Delsarte–Yudin and Cohn–Woo three-point bounds for 10 axes on ℝP² with the long-range repulsion −√r

N = 10 undirected axes in ℝ³ act as classical particles. Two at an angle θ have the distance r = sin θ. The energy E sums −√r over all 45 pairs, and E₀ is its minimum.

Bounds are rounded outwards (lower ones down, upper ones up). The percentages that pairs and triples leave or close come from the printed bounds.

With t = cos²θ, a pair has f(t) = −(1 − t)^(1/4). The zonal polynomials of ℝP² are P₁ = (3t − 1)/2, P₂ = (35t² − 30t + 3)/8, P₃ = (231t³ − 315t² + 105t − 5)/16, P₄ = (6435t⁴ − 12012t³ + 6930t² − 1260t + 35)/128, … By the addition theorem, each structure factor S_k = 1 + (1/5) Σ_pairs P_k(t) is a sum of squares. For h = Σ c_k P_k,
E = 50 c₀ − 5 h(1) + Σ_pairs (f − h) + 5 Σ_(k≥1) c_k S_k,
so E₀ ≥ 50 c₀ − 5 h(1) if h ≤ f and c₁, c₂, … ≥ 0.

Where should h touch f? The uniform moments are ⟨t^j⟩ = 1/3, 1/5, 1/7, … If S₁ to S_m vanished, a particle's 9 partners would have Σ t^j = 10⟨t^j⟩ − 1 = 7/3, 1, 3/7, … up to j = m. Rule m, the Gauss or Radau quadrature for these sums, puts w partners at each root t of a polynomial. As f's derivatives are nonnegative, its Hermite interpolant there is an h ≤ f. Each has c_k ≥ 0, and proves E₀ ≥ 5 Σ w f. The last column is the rule's own 1 + Σ w P_(m+1)(t), which no real configuration can make negative. All entries are calculated from the unrounded t and w.
m | polynomial | t (w) | f(t) | lower bound | S_(m+1)
1 | 27t − 7 | 7/27 (9) | −0.9277 | −41.748 | −1.7
2 | t(7t − 3) | 0 (3.56), 3/7 (5.44) | −1.000, −0.8694 | −41.4460 | 0
The rule for m = 3 is the same. Rule 2 has S₄ = 3.6, S₅ = −0.40, S₆ = 0.56, S₇ = 1.0, S₈ = 2.6. Imposing S_k ≥ 0 up to k = 14 gives −41.4431.

For an explicit h of degree 2, round the nodes to 0, 0.4, 0.4 (doubled where h is tangent). Calculated unrounded and shown to 5 decimals, f's divided differences are
order 0: −1, −0.88011, −0.88011
order 1: 0.29972, 0.36671
order 2: 0.16748
h = −1 + 0.29972t + 0.16748t(t − 0.4)
= −1 + 0.23273t + 0.16748t²
= −0.88893 + 0.25086 P₁ + 0.03828 P₂.
Here f − h = t(t − 0.4)² f⁽³⁾(ξ)/6 ≥ 0, h(1) = −0.59979 and E₀ ≥ −41.448.

Could real particles follow rule 2? Call its shells A, B. The polynomials ℓ_a = Σ ℓ_ak P_k that are 1 on shell a and 0 on the others are 0.2222 − 1.5556 P₁, 0.7778 + 1.5556 P₁. Sums of their products would be uniform averages, so a pair in shell c, at t, would carry 10 Σ ℓ_ak ℓ_bk P_k(t)/n_k − ℓ_a(1)δ_bc − ℓ_b(1)δ_ac triangles with the other sides a and b, where n_k = 1, 5 counts harmonics. The table uses the unrounded t and ℓ.
ab on c | Gram determinant (best signs) | count
AA on A | 1 | 0.741
AB on A | 0.571 | 1.815
BB on A | 0.143 | 3.63
AA on B | 0.571 | 1.185
AB on B | 0.143 | 2.37
BB on B | 0.275 | 2.074
The counts aren't all integers.

For three distinct particles x, y, z let u = x·y, v = x·z, p = y·z − uv and q = (1 − u²)(1 − v²). The zonal polynomials of the azimuths about x become Q₀ = 1, Q₁ = p, Q₂ = 2p² − q, Q₃ = 4p³ − 3pq, Q₄ = 8p⁴ − 8p²q + q², Q₅ = 16p⁵ − 20p³q + 5pq², … Averaged over triples, for i, j of the parity of k, M_k[i, j] = 8⟨u^i v^j Q_k⟩ + ⟨u^(i+j) (1 − u²)^k⟩ is positive semidefinite, by the same addition theorem, and the Gram determinant requires q ≥ p². A semidefinite program adds this up to total degree D, and interval arithmetic verifies its bound.
D | moments | nearest shells t (w) with w > 0.06, uncertified | lower bound | seconds
8 | 14 | 0.01 (3.7), 0.43 (5.3) | no gain | 0.2
12 | 33 | 0.01 (3.5), 0.08 (0.2), 0.43 (5.3) | −41.44264 | 0.2
16 | 63 | 0 (2.1), 0.03 (1.6), 0.32 (1), 0.45 (4.3) | −41.43687 | 0.8
20 | 107 | 0.002 (2.6), 0.04 (1), 0.21 (0.5), 0.42 (2.7), 0.47 (2.2) | −41.43485 | 4.1
24 | 168 | 0.01 (3.2), 0.11 (0.7), 0.34 (0.7), 0.45 (4.4) | −41.43464 | 32
At D = 24 the partners aren't all resolved into sharp shells. Each t is a group's mean, and the rms spread about the means is 0.03.

The best of 1000 numerical descents has, numerically, the point group D6h, 3 kinds of site (6 + 3 + 1) and the Delaunay coordinations 5 (×6), 6 (×4). Its pairs lie at t = 0 (×9), 0.007 (×6), 0.049 (×3), 1/4 (×3), 0.389 (×6), 0.458 (×12), 0.482 (×6), where f = −1.000, −0.9983, −0.9874, −0.9306, −0.8841, −0.8579, −0.8482 (at the unrounded t). Its verified energy gives −41.43464 ≤ E₀ ≤ −41.43285. Random positions average −39.331, so the correlation energy (the amount that the upper bound saves) is 2.102. Pairs alone leave 0.49% of the correlation energy. Triples close 0% of that at D = 8, 4.5% at D = 12, 60.8% at D = 16, 80.5% at D = 20 and 82.5% at D = 24, leaving 0.085%.

At D = 16 the gain over pairs (uncertified) falls to 57% without M₁, 53% without M₂, 68% without M₃, 48% without M₄ and 50% without M₅. It stays above 95% without any one of q ≥ p² and M₀. These tests don't cover the other constraints. At D = 24, S₁ to S₆ are 0, 0.0027, 0.21, 3.0, 0.26, 0.35 in the relaxed optimum (where 0 means under 10⁻⁴) and 7.6×10⁻⁸, 0.016, 0.17, 3.1, 0.18, 0.45 in the trial. On the trial, the certificate's slack comes from M₃ (27%), M₂ (26%), M₀ (10%), M₅ (9%), penalized triangles (7%), M₄ (6%), M₁₀ (6%) and smaller terms (9%). No pair's slack can exceed the gap, so interval bounds on it show that a ground state has every r ≥ 0.36.